Ground-state phase diagram of the Ising model on the hcp lattice

The infinite hcp lattice consists of the integer points (x, y, z) with x − y ≡ 0 mod 3 for even z and x − y ≡ 1 mod 3 for odd z, with metric R² = x² + xy + y² + 2z². Each site has a spin σ = ±1, and H = Σ J σᵢσⱼ, counting each pair once, with couplings labelled by symmetry class.

class | R² | example | pairs per site
1 | 3 | (0,0,0) to (1,1,0), Δz = 0 | 3
1′ | 3 | (0,0,0) to (1,0,1), Δz = ±1 | 3
3 | 8 | (0,0,0) to (0,0,2) | 1
4′ | 9 | (0,0,0) to (3,0,0), Δz = 0 | 3

Bound the ground-state energy per site, E₀, for all real J₁, J₁′, J₃ and J₄′.

With spatial averages C = ⟨σᵢσⱼ⟩, the energy per site is E = 3J₁C₁ + 3J₁′C₁′ + J₃C₃ + 3J₄′C₄′. An inequality that holds in every state of a small cluster can be averaged over all the cluster's symmetry images. That makes it a linear constraint on these moments in any configuration, periodic or not. Below, a, b, c, … are the values on a cluster's sites, in order, and brackets give the classes of their pairs.

On the triangle a (0,0,0), b (3,0,0), c (1,1,0) [ac, bc in class 1; ab in 4′], ⟨(a+b−c)²⟩ = 3 − 4C₁ + 2C₄′ ≥ 1, as the sum is odd, so L₁ = 1 − 2C₁ + C₄′ ≥ 0.
On the triangle a (0,0,0), b (1,0,1), c (0,0,2) [ab, bc in 1′; ac in 3], (a−b+c)² ≥ 1 gives L₂ = 1 − 2C₁′ + C₃ ≥ 0.
On (0,0,0), (3,0,0), (0,3,0) [all pairs in class 4′], (a+b+c)² ≥ 1 gives L₃ = 1 + 3C₄′ ≥ 0.
On the sites of L₂, (a+b+c)² ≥ 1 gives L₄ = 1 + 2C₁′ + C₃ ≥ 0.
On (0,0,0), (1,1,0), (−1,2,0) [all pairs in class 1], (a+b+c)² ≥ 1 gives L₅ = 1 + 3C₁ ≥ 0.
On the triangular bipyramid a (1,0,−1), b (2,−1,0), c (0,0,0), d (1,1,0), e (1,0,1) [bc, bd, cd in 1; ab, ac, ad, be, ce, de in 1′; ae in 3], ⟨(b+c+d−a−e)²⟩ = 5 + 6C₁ − 12C₁′ + 2C₃ ≥ 1, so L₆ = 2 + 3C₁ − 6C₁′ + C₃ ≥ 0.
On the sites of L₆, ⟨(a+b+c+d+e)²⟩ = 5 + 6C₁ + 12C₁′ + 2C₃ ≥ 1, so L₇ = 2 + 3C₁ + 6C₁′ + C₃ ≥ 0.
On a (0,0,0), b (1,1,0), c (−1,2,0), d (0,3,0), e (1,0,1), f (0,2,1), add these lines, whose means follow the arrows:
  ab + ac + bc + ef → 4C₁
  −(ae + be + bf + cf) − 2df → −6C₁′
  −2ad → −2C₄′
  af − ce → 0, in a further class 2, with R² = 6
Over 2⁶ states the least sum is −4, so L₈ = 2 + 2C₁ − 3C₁′ − C₄′ ≥ 0.
On the sites of L₈, add:
  ab + ac + bc + ef → 4C₁
  2df + ae + be + bf + cf → 6C₁′
  −2ad → −2C₄′
  ce − af → 0, in class 2
Over 2⁶ states the least sum is −4, so L₉ = 2 + 2C₁ + 3C₁′ − C₄′ ≥ 0.

These, with the obvious 1 − C₃ ≥ 0 and 1 − C₄′ ≥ 0, enclose a polytope with 18 vertices. As E is linear, its least value at a vertex bounds E₀ from below.

vertex | k with Lₖ = 0 | C₁ | C₁′ | C₃ | C₄′ | E
I | 1, 2, 6, 8 | 1 | 1 | 1 | 1 | 3J₁ + 3J₁′ + J₃ + 3J₄′
II | 1, 4, 7, 9 | 1 | −1 | 1 | 1 | 3J₁ − 3J₁′ + J₃ + 3J₄′
III | 1, 2, 4 | 1 | 0 | −1 | 1 | 3J₁ − J₃ + 3J₄′
IV | 3, 5, 6 | −1/3 | 1/3 | 1 | −1/3 | J₁′ + J₃ − J₁ − J₄′
V | 2, 3, 4, 5, 6, 7 | −1/3 | 0 | −1 | −1/3 | −J₁ − J₃ − J₄′
VI | 3, 5, 7 | −1/3 | −1/3 | 1 | −1/3 | J₃ − J₁ − J₁′ − J₄′
VII | 5, 8 | −1/3 | 1/9 | 1 | 1 | (J₁′ + 3J₃ + 9J₄′ − 3J₁)/3
VIII | 5, 6, 8 | −1/3 | 1/9 | −1/3 | 1 | (J₁′ + 9J₄′ − 3J₁ − J₃)/3
IX | 5, 9 | −1/3 | −1/9 | 1 | 1 | (3J₃ + 9J₄′ − 3J₁ − J₁′)/3
X | 5, 7, 9 | −1/3 | −1/9 | −1/3 | 1 | (9J₄′ − 3J₁ − J₁′ − J₃)/3
XI | 1, 3, 6 | 1/3 | 2/3 | 1 | −1/3 | J₁ + 2J₁′ + J₃ − J₄′
XII | 1, 2, 3, 6 | 1/3 | 1/2 | 0 | −1/3 | (2J₁ + 3J₁′ − 2J₄′)/2
XIII | 1, 2, 3, 4 | 1/3 | 0 | −1 | −1/3 | J₁ − J₃ − J₄′
XIV | 1, 3, 4, 7 | 1/3 | −1/2 | 0 | −1/3 | (2J₁ − 3J₁′ − 2J₄′)/2
XV | 1, 3, 7 | 1/3 | −2/3 | 1 | −1/3 | J₁ − 2J₁′ + J₃ − J₄′
XVI | 5, 6, 8 | −1/3 | 1/3 | 1 | 1/3 | J₁′ + J₃ + J₄′ − J₁
XVII | 5, 7, 9 | −1/3 | −1/3 | 1 | 1/3 | J₃ + J₄′ − J₁ − J₁′
XVIII | 2, 4, 5, 6, 7 | −1/3 | 0 | −1 | 1 | 3J₄′ − J₁ − J₃

Periodic structures realize these:
I: σ = +1 everywhere.
II: σ = −1 only where z ≡ 1 mod 2 (2-site cell).
III: σ = −1 only where z ≡ 0, 1 mod 4 (4-site cell).
IV: σ = −1 only where x + y + z ≡ 0 mod 2 (4-site cell).
V: σ = −1 only where 2x + 2y + z ≡ 0, 1 mod 4 (4-site cell).
VI: σ = −1 only where x + y ≡ 0 mod 2 (4-site cell, B19 order).
VII: σ = +1 only where x + y ≡ 0 mod 3 (6-site cell).
VIII: σ = +1 only where x + y − z ≡ 0 mod 3 (6-site cell).
IX: σ = −1 only where 2x + 3z ≡ 0, 1, 4 mod 6 (6-site cell).
X: σ = −1 only where 2x − z ≡ 0, 2, 5 mod 6 (6-site cell).
XI: σ = −1 only where x − y ≡ 0, 1, 3, 4 mod 12 (8-site cell).
XII: σ = −1 only where 2x − 2y − z ≡ 0, 1, 3, 6 mod 8 (8-site cell).
XIII: σ = −1 only where x − y + 3z ≡ 0, 1, 3, 4 mod 12 (8-site cell).
XIV: σ = −1 only where 2x − 2y − z ≡ 0, 1, 2, 7 mod 8 (8-site cell).
XV: σ = −1 only where x − y ≡ 0, 3, 7, 10 mod 12 (8-site cell).
XVI: σ = −1 only where y ≡ 0, 1 mod 4 (8-site cell).
XVII: σ = −1 only where y + 2z ≡ 0, 1 mod 4 (8-site cell).
XVIII: σ = −1 only where 4x + 3z ≡ 0, 1, 2, 4, 9, 11 mod 12 (12-site cell).

As all 18 are realized, the bound is always exact. A realized vertex is a ground state wherever no adjacent vertex (in brackets) is lower, for example:
XVI: 2J₁ + J₁′ + J₄′ ≥ 0 (I), J₄′ ≤ 0 (IV), 3J₄′ ≥ J₁′ (VII), 3J₄′ ≥ J₁′ + 2J₃ (VIII).
XVII: 2J₁ + J₄′ ≥ J₁′ (II), J₄′ ≤ 0 (VI), J₁′ + 3J₄′ ≥ 0 (IX), J₁′ + 3J₄′ ≥ 2J₃ (X).
XVIII: 4J₁ + 3J₁′ + 2J₃ ≥ 0 (I), 4J₁ + 2J₃ ≥ 3J₁′ (II), J₁ ≥ 0 (III), J₄′ ≤ 0 (V), J₁′ + 2J₃ ≥ 0 (VIII), 2J₃ ≥ J₁′ (X).

The last table starts from the box in which each moment has its own range, and admits the Lₖ by cluster size. It counts the region's vertices and those that a structure realizes. The searches whose results were kept took 0.08 s, with candidate clusters and inequalities already listed.

inequalities | vertices | realized | relative volume
none | 16 | 2 | 8.51
up to 3 sites | 12 | 6 | 1.42
up to 5 sites | 14 | 12 | 1.01
up to 6 sites | 18 | 18 | 1.00